The mixture A₁₀B in a two-dimensional trap, with Gaussian forces

Ten bosons A of mass 2 and one particle B of mass 1 move in ℝ², each with p²/2m + ½mx² (ħ = ω = 1). A pair at distance r has V = 0.2 exp(−r²/4) for AA and V = −0.4 exp(−r²/4) for AB. E is the ground-state energy.

Bounds, including those on the pairs' levels, are rounded outwards (lower ones down, upper ones up). The gap and percentages come from the printed numbers.

The total mass is 20 + 1 = 21. Post's identity makes H − 1 a sum of pair terms ½wp² + ½kr² + V, with k = mm′/21 and w = (m + m′)²/(21mm′). Bazley's projection certifies their levels.
pair | number | k | w | √(wk) | first order | level ≥
AA | 45 | 4/21 | 4/21 | 0.1905 | 0.1905 + 0.1600 | 0.3473
AB | 10 | 2/21 | 3/14 | 0.1429 | 0.1429 − 0.2909 | −0.1655
So E ≥ 1 + 45 × 0.3473 − 10 × 0.1655 = 14.9735.

The internal kinetic energy of A₁₀ can be reshared, since any normalized mix of pᵢ − P/N, pⱼ − P′/N′ and two species' relative momentum is conjugate to r, with P and P′ their total momenta. A share s from N bosons of total mass M gives like pairs w = 4s/M, and n unlike pairs √w = Σ√(s(N − 1)²/Mn) + √((M + M′)²/21MM′n). A gives 0.86 (was 20/21) to AA and 0.14 (was 1/21) to AB (0.20 s to optimize).
pair | w, rounded down | √(wk) | first order | level ≥
AA | 0.86 × 1/5 ≥ 0.17200 | 0.1810 | 0.1810 + 0.1616 | 0.3395
AB | [√(0.14 × 81/200) + √(21/200)]² ≥ 0.31601 | 0.1735 | 0.1735 − 0.2748 | −0.1193
Now E ≥ 1 + 45 × 0.3395 − 10 × 0.1193 = 15.0845.

From above take exp(−½Σar²), with a = 0.16 for AA and 0.14 for AB. A pair has ⟨r²⟩ = R and ⟨exp(−r²/4)⟩ = (1 + R/4)^(−1), where R is its resistance in a network of conductances a. Modes within A have stiffness 10 × 0.16 + 1 × 0.14 = 1.74. Energies are rounded up.
pair | R | (1/2)a(1/m + 1/m′) | (1/2)kR | ⟨V⟩ | all such pairs
AA | 2/1.74 ≈ 1.14943 | 0.080000 | 0.109470 | 0.155358 | 15.517260
AB | (9/10)/1.74 + 1/1.400 ≈ 1.231527 | 0.105000 | 0.058645 | −0.305838 | −1.421930
With the centre of mass, E ≤ 15.0954.

So 15.0845 ≤ E ≤ 15.0954. The gap 0.0109 is 0.11% of the trial state's Σ|⟨V⟩| = 10.0, and resharing closed 91% of Post's. Gaussians of the unrounded widths overshoot the reshared levels by totals of 0.0066 for AA and 0.0041 for AB, leaving 0.0002 for the trial state's extra kinetic energy and rounding. Repulsion wins, as E is above the free 11.

Changing only AB gives:
V for AB | A's share to AB | Post | reshared | upper
0.4 exp(−r²/4) | 0.019 | 20.648 | 20.672 | 20.732
−0.2 exp(−r²/4) | 0.1 | 16.552 | 16.598 | 16.609
−0.8 exp(−r²/4) | 0.21 | 11.673 | 11.960 | 11.975